Building the Kantorovich potential of six electrons on 11 sites of a square lattice

A finite lattice model has six electrons, at most one per site. The sites are A (1,0), B (2,0), C (3,0), D (0,1), E (1,1), F (2,1), G (0,2), H (1,2), J (3,2), K (1,3), L (2,3):

    A B C
  D E F
  G H   J
    K L

The softened Coulomb pair energy 200/√(r² + 2) is rounded to w = 115, 100, 82, 76, 63, 60, 58, 52 at squared distances r² = 1, 2, 4, 5, 8, 9, 10, 13. The mean occupations are ρ = A 0.6, B 0.8, C 0.5, D 0.4, E 0.8, F 0.9, G 0.3, H 0.5, J 0.5, K 0.3, L 0.4. A plan is a mixture of configurations (lists of occupied sites) with these means, and V is the least mean repulsion of any plan. No quantum state with these occupations has less.

The pair energies are
    B   C   D   E   F   G   H   J   K   L
A 115  82 100 115 100  76  82  63  60  58
B     115  76 100 115  63  76  76  58  60
C          58  76 100  52  63  82  52  58
D             115  82 115 100  58  76  63
E                 115 100 115  76  82  76
F                      76 100 100  76  82
G                         115  60 100  76
H                              82 115 100
J                                  76 100
K                                     115

Given any potential u on the sites, call a configuration's repulsion minus its sum of u its net energy. If c is the lowest of the 462 net energies, averaging gives V ≥ c + Σ u_i ρ_i. Start from the Hartree potential Σ_{j≠i} w_ij ρ_j, rounded: u = A 492, B 477, C 442, D 477, E 517, F 505, G 464, H 514, J 435, K 444, L 429. The lowest is ACDHJK, with c = 1149 − 492 − 442 − 477 − 514 − 435 − 444 = −1655, so V ≥ −1655 + 2875.2 = 1220.2.

If every lowest configuration has at most k electrons in a set S, but ρ(S) > k, raising u on S by δ gains δ(ρ(S) − k), until a fuller configuration ties. Each step scans many sets for an S with a large gain. It lists the configurations that are lowest, then one that ties with them soonest and its present net energy. A site written twice counts double, and is raised by 2δ.
1. S = BEFH has ρ = 3 but gets 1 from ACDHJK. ACDFHL has 2 there, at 1228 − 492 − 442 − 477 − 505 − 514 − 429 = −1631, so δ = 24. Now u = (492, 501, 442, 477, 541, 529, 464, 538, 435, 444, 429), c = −1679, V ≥ 1268.2.
2. S = ABEF has ρ = 3.1 but gets at most 2 from ACDFHL, ACDHJK. ABEHJK has 3 there, at 1291 − 492 − 501 − 541 − 538 − 435 − 444 = −1660, so δ = 19. Now u = (511, 520, 442, 477, 560, 548, 464, 538, 435, 444, 429), c = −1717, V ≥ 1289.1.
3. S = ABCDEFJ has ρ = 4.5 but gets 4 from ABEHJK, ABFGHJ, ACDFHL. ABDFHJ has 5 there, at 1325 − 511 − 520 − 477 − 548 − 538 − 435 = −1704, so δ = 13. Now u = (524, 533, 455, 490, 573, 561, 464, 538, 448, 444, 429), c = −1769, V ≥ 1295.6.
4. S = ABCEF has ρ = 3.6 but gets 3 from ABDFHJ, ABDFJK, ABEHJK, ABFGHJ, ACDFHL, BCDEHJ. ACEFGL has 4 there, at 1242 − 524 − 455 − 573 − 561 − 464 − 429 = −1764, so δ = 5. Now u = (529, 538, 460, 490, 578, 566, 464, 538, 448, 444, 429), c = −1784, V ≥ 1298.6.
5. S = BCFJL has ρ = 3.1 but gets at most 3 from ABDFHJ, ABDFJK, ABEHJK, ABFGHJ, ACDFHL, ACEFGL, BCDEHJ. BCDFHL has 4 there, at 1248 − 538 − 460 − 490 − 566 − 538 − 429 = −1773, so δ = 11. Now u = (529, 549, 471, 490, 578, 577, 464, 538, 459, 444, 440), c = −1817, V ≥ 1299.7.
6. S = EFH has ρ = 2.2 but gets at most 2 from ABDFHJ, ABDFJK, ABFGHJ, ACDFHL, ACEFGL, BCDEHJ, BCDFHL. ACEFHL has 3 there, at 1322 − 529 − 471 − 578 − 577 − 538 − 440 = −1811, so δ = 6. Now u = (529, 549, 471, 490, 584, 583, 464, 544, 459, 444, 440), c = −1829, V ≥ 1300.9.
7. S = ABCEFJ has ρ = 4.1 but gets at most 4 from ABDFHJ, ABFGHJ, ACDFHL, ACEFGL, ACEFHL, BCDEHJ, BCDFHL. ABEFJK has 5 there, at 1327 − 529 − 549 − 584 − 583 − 459 − 444 = −1821, so δ = 8. Now u = (537, 557, 479, 490, 592, 591, 464, 544, 467, 444, 440), c = −1861, V ≥ 1301.7.
8. S = BL has ρ = 1.2 but gets 1 from ABDFHJ, ABEFJK, ABFGHJ, ACEFGL, ACEFHL, BCDEHJ. BCEFGL has 2 there, at 1264 − 557 − 479 − 592 − 591 − 464 − 440 = −1859, so δ = 2. Now u = (537, 559, 479, 490, 592, 591, 464, 544, 467, 444, 442), c = −1863, V ≥ 1302.1.
9. S = ABCDEFGHK has ρ = 5.1 but gets 5 from ABDFHJ, ABEFJK, ABFGHJ, ACEFGL, ACEFHL, BCDEHJ, BCEFGL. BCDEFK has 6 there, at 1296 − 559 − 479 − 490 − 592 − 591 − 444 = −1859, so δ = 4. Now u = (541, 563, 483, 494, 596, 595, 468, 548, 467, 448, 442), c = −1883, V ≥ 1302.5.
10. S = ABDEGHKL has ρ = 4.1 but gets 4 from ABDFHJ, ABEFJK, ABFGHJ, ACEFGL, ACEFHL, BCDEFK, BCDEHJ, BCEFGL. ABCEHL has 5 there, at 1291 − 541 − 563 − 483 − 596 − 548 − 442 = −1882, so δ = 1. Now u = (542, 564, 483, 495, 597, 595, 469, 549, 467, 449, 443), c = −1887, V ≥ 1302.6.
11. S = DEFGHJKL has ρ = 4.1 but gets at most 4 from ABCEHL, ABDFHJ, ABEFJK, ABFGHJ, ACEFGL, ACEFHL, BCDEFK, BCDEHJ, BCEFGL. BDEFJK has 5 there, at 1281 − 564 − 495 − 597 − 595 − 467 − 449 = −1886, so δ = 1. Now u = (542, 564, 483, 496, 598, 596, 470, 550, 468, 450, 444), c = −1891, V ≥ 1302.7.
12. S = ABDEGHKL has ρ = 4.1 but gets 4 from ABDFHJ, ABEFJK, ABFGHJ, ACEFGL, ACEFHL, BCDEFK, BCDEHJ, BCEFGL, BDEFJK. ABCEHL has 5 there, at 1291 − 542 − 564 − 483 − 598 − 550 − 444 = −1890, so δ = 1. Now u = (543, 565, 483, 497, 599, 596, 471, 551, 468, 451, 445), c = −1895, V ≥ 1302.8.
13. S = ABDEEFGH has ρ = 5.1 but gets 5 from ABCEHL, ABDFHJ, ABEFJK, ABFGHJ, ACEFGL, ACEFHL, BCDEFK, BCDEHJ, BCEFGL, BDEFJK. ABEFGJ has 6 there, at 1350 − 543 − 565 − 599 − 596 − 471 − 468 = −1892, so δ = 3. Now u = (546, 568, 483, 500, 605, 599, 474, 554, 468, 451, 445), c = −1910, V ≥ 1303.1.

The lowest configurations can now be mixed into ρ, and such a plan attains the bound:
probability | configuration | repulsion | sum of u
0.2 | ACEFHL | 1322 | 3232
0.1 | ABDFHJ | 1325 | 3235
0.1 | ABEFGL | 1327 | 3237
0.1 | ABEFJK | 1327 | 3237
0.1 | ABFGHJ | 1299 | 3209
0.1 | BCDEFK | 1296 | 3206
0.1 | BCDEHJ | 1268 | 3178
0.1 | BCEFGL | 1264 | 3174
0.1 | BDEFJK | 1281 | 3191
Hence V = 0.2·1322 + 0.1·1325 + 0.1·1327 + 0.1·1327 + 0.1·1299 + 0.1·1296 + 0.1·1268 + 0.1·1264 + 0.1·1281 = 1303.1, which is 134.41 below the mean field, Σ_{i<j} w_ij ρ_i ρ_j = 1437.51. Relative to that 134.41, the gap was 62% initially, 5.6% after step 3, 1.0% after step 7, 0.37% after step 10 and 0.22% after step 12.